Weighted cluster bounds for the Hubbard model on the square-hexagon-dodecagon lattice at n = 1

Spin-½ electrons move on an infinite two-dimensional lattice with sites A, B, C, D, E, F, G, L, M, O, Q and R in each cell. Each cell's bonds, with the far end's cell offset in brackets, are of three types:
  α: A–B, C–D, E–F, G–L, M–O, Q–R
  β: A–R, B–C, D–E, F–G, L–M, O–Q
  γ: A–F(1,0), R–G(1,0), B–M(0,1), C–L(0,1), O–E(1,−1), Q–D(1,−1)
Each site has three bonds.

  H = −Σ_bonds t T_ij + Σ_sites (U/2) q_i²,

with T_ij = Σ_σ (c†_iσ c_jσ + h.c.) and q_i = n_i − 1. Here t = 1 and U = 8. There is n = 1 electron per site, and e is the ground-state energy per site. How well do clusters of 2 to 8 sites, and stars, bound e from below?

Bounds are rounded outwards (lower ones down, upper ones up), and levels are rounded down unless marked “about”. Gaps and percentages come from the printed numbers.

Single bonds. Sharing each site's terms equally among its bonds writes H as a sum of two-site operators h.
  α, 6 per cell: h = −T_12 + (4/3)(q_1² + q_2²). With N = 0 to 4 electrons the lowest levels are 8/3, 1/3, 4/3 − (2/3)√13 ≥ −1.0704, 1/3 and 8/3.
  β, 6 per cell: the same h as α.
  γ, 6 per cell: the same h as α.
The minima add, so e ≥ [6 × (−1.0704) + 6 × (−1.0704) + 6 × (−1.0704)]/12 = −1.6056.

Stars. Give each site its own terms and half of each of its bonds. Its neighbours then enter through a single orbital 2, with hopping ½√(Σt²).
  Σt² = 3 × 1², so h = −√0.75 T_12 + 4 q_1², with lowest levels 4, 2 − 0.5√19 ≥ −0.1795, 2 − √7 ≥ −0.6458, 2 − 0.5√19 ≥ −0.1795 and 4 for N = 0 to 4.
So e ≥ 12 × (−0.6458)/12 = −0.6458.

Upper bounds come from trial states. Uncorrelated sites, filled at random so as to minimize just the on-site terms, have energy 0. A Hartree–Fock state (local spins up to 0.46, hardly any net spin) gives e ≤ −0.3600. Separate strips holding 17/18 of the bonds, in matrix-product states of bond dimension 120, give e ≤ −0.4015. A gap is the distance from a lower bound to −0.4015, relative to the energy 0.4015 gained over the uncorrelated sites.

Anderson's clusters. Averaging a ground state over the lattice's symmetries keeps its energy and gives equivalent terms equal means. All sites are equivalent. So if a cluster operator h has the same total coefficient, for each type of term, as one cell of H, then 12e = ⟨h⟩, which is at least the lowest level λ of h over all sectors of particle number and Sᶻ. Particle–hole symmetry makes a chemical potential unnecessary. A cluster's means refer to the lowest state of h, or to a mixture if there are several. Several clusters (I, II, …) may share h, and then their λ add. In equal sharing, each of them counts once for every symmetric copy that it has per cell. The table gives the lower bound on e when each total is shared equally, and when the shares are optimized. Sites are named by position, so B10 is site B of cell (1,0).
row | sites | shape | bonds | largest sector | equal weights | optimized | gap | seconds
(a) | A00 R00 F10; A00 B00 M01 | path; path | 1β 1γ; 1α 1γ | 9 | −1.1709 | −0.9623 | 140% | 0.2
(b) | A00 B00 C00 M01 | star | 1α 1β 1γ | 36 | −0.8137 | −0.6181 | 54% | <0.1
(c) | A00 B00 C00 L01 M01 | 4-ring, one dangling site | 1α 2β 2γ | 100 | −0.7778 | −0.5787 | 44% | 0.2
(d) | A00 B00 C00 L01 M01 O01 | 4-ring, two dangling sites | 2α 2β 2γ | 400 | −0.6733 | −0.5378 | 34% | 0.4
(e) | A00 B00 C00 M01 O01 E10 F10 | 6-ring, one dangling site | 3α 1β 3γ | 1225 | −0.8916 | −0.5923 | 48% | 3
(f) | A00 B00 C00 D00 G01 L01 M01 | 4-ring, three dangling sites | 3α 2β 2γ | 1225 | −0.6299 | −0.5006 | 25% | 2
(g) | A00 B00 C00 L01 M01 O01 E10 F10 | 4-ring, 6-ring | 3α 2β 4γ | 4900 | −0.6680 | −0.5223 | 30% | 11
(h) | A00 B00 C00 D00 G01 L01 M01 O01 | 4-ring, four dangling sites | 4α 2β 2γ | 4900 | −0.6388 | −0.4806 | 20% | 4
With equal weights (e), (g) and (h) each lose to some smaller cluster. Optimized, (b) with 4 sites beats every equal-weight row. At equal size, optimized (h) beats (g) despite having fewer bonds.

Number the sites as listed, from 1. Row (a) has bonds β 12, γ 13 in I and α 12, γ 23 in II. Its optimized weights round to
  h on I = −6 T_12 − 3 T_13 + 18.03 q_1² + 6.11 q_2² − 0.14 q_3².
  h on II = −6 T_12 − 3 T_23 + 6.12 q_1² + 18.02 q_2² − 0.14 q_3².
With 0, 1, 2, … electrons the lowest levels are about 24.00, 3.11, −5.776, −5.773, −5.776, 3.11, 24.00 on I; 24.00, 3.11, −5.776, −5.773, −5.776, 3.11, 24.00 on II. The proved minima give e ≥ [−5.7757 − 5.7756]/12 ≥ −0.9627. A separate certificate, not shown, has less rounded coefficients, and its own minima over all particle numbers give −0.9623.

Row (c) has bonds α 12, β 23 45, γ 25 34. Its optimized weights round to
  h = −6 T_12 − 5.34 T_23 − 0.66 T_45 − 5.34 T_25 − 0.66 T_34 + 4.44 q_1² + 36.92 q_2² + 3.48 q_3² − 0.31 q_4² + 3.47 q_5².
The levels are about 48.00, 8.47, −0.93, −4.23, −6.943, −6.944, −6.943, −4.23, −0.93, 8.47, 48.00. The proved minimum gives e ≥ −6.9441/12 ≥ −0.5787.

Row (d) has bonds α 12 56, β 23 45, γ 25 34. Its optimized weights round to
  h = −6(T_12 + T_56)/2 − 6(T_23 + T_45)/2 − 5.34 T_25 − 0.66 T_34 + 2.08(q_1² + q_6²)/2 + 41.7(q_2² + q_5²)/2 + 4.22(q_3² + q_4²)/2.
The levels are about 48.00, 21.09, 1.85, −1.16, −4.06, −5.41, −6.453, −5.41, −4.06, −1.16, 1.85, 21.09, 48.00. The proved minimum gives e ≥ −6.4526/12 ≥ −0.5378.

Row (h) has bonds α 12 34 56 78, β 23 67, γ 27 36. In its certificate, h is the sum over rows of the coefficient times the average of the operators.
operators | equal share | mean at equal shares (uncertified) | optimized coefficient, rounded
q_i², total 48:
  q_1², q_4², q_5², q_8² | 1/2 | 0.04 | 1.69
  q_2², q_3², q_6², q_7² | 1/2 | 0.18 | 46.31
The terms that leave no choice add −6(T_12 + T_34 + T_56 + T_78)/4 − 6(T_23 + T_67)/2 − 6(T_27 + T_36)/2.
The levels are about 48.00, 30.29, 14.90, 5.68, −3.22, −3.84, −4.72, −5.28, −5.766, −5.28, −4.72, −3.84, −3.22, 5.68, 14.90, 30.29, 48.00. The proved minimum gives e ≥ −5.7663/12 ≥ −0.4806. Equal weights let ⟨q_2²⟩ exceed ⟨q_1²⟩ by 0.14, and the optimum brings both to about 0.11.

Reweighting (h) gains 0.1582, or 67% of its gap at equal weights.

The gap 0.0791 of (h) splits among the terms of H by the difference of their uncertified means:
term | coefficient per site | mean in the bound | in the best trial state | part of the gap
T_ij on α bonds | −0.5 | 0.77638 | 0.43466 | 0.1709
T_ij on β bonds | −0.5 | 0.54486 | 0.49284 | 0.0260
T_ij on γ bonds | −0.5 | 0.54486 | 0.54389 | 0.0005
q_i² | 4 | 0.11313 | 0.08355 | −0.1183

Result: −0.4806 ≤ e ≤ −0.4015, a gap of 20%. The lower bound comes from row (h), as worked above. The best mean-field energy found, −0.3600, is too high by 0.0415 to 0.1206.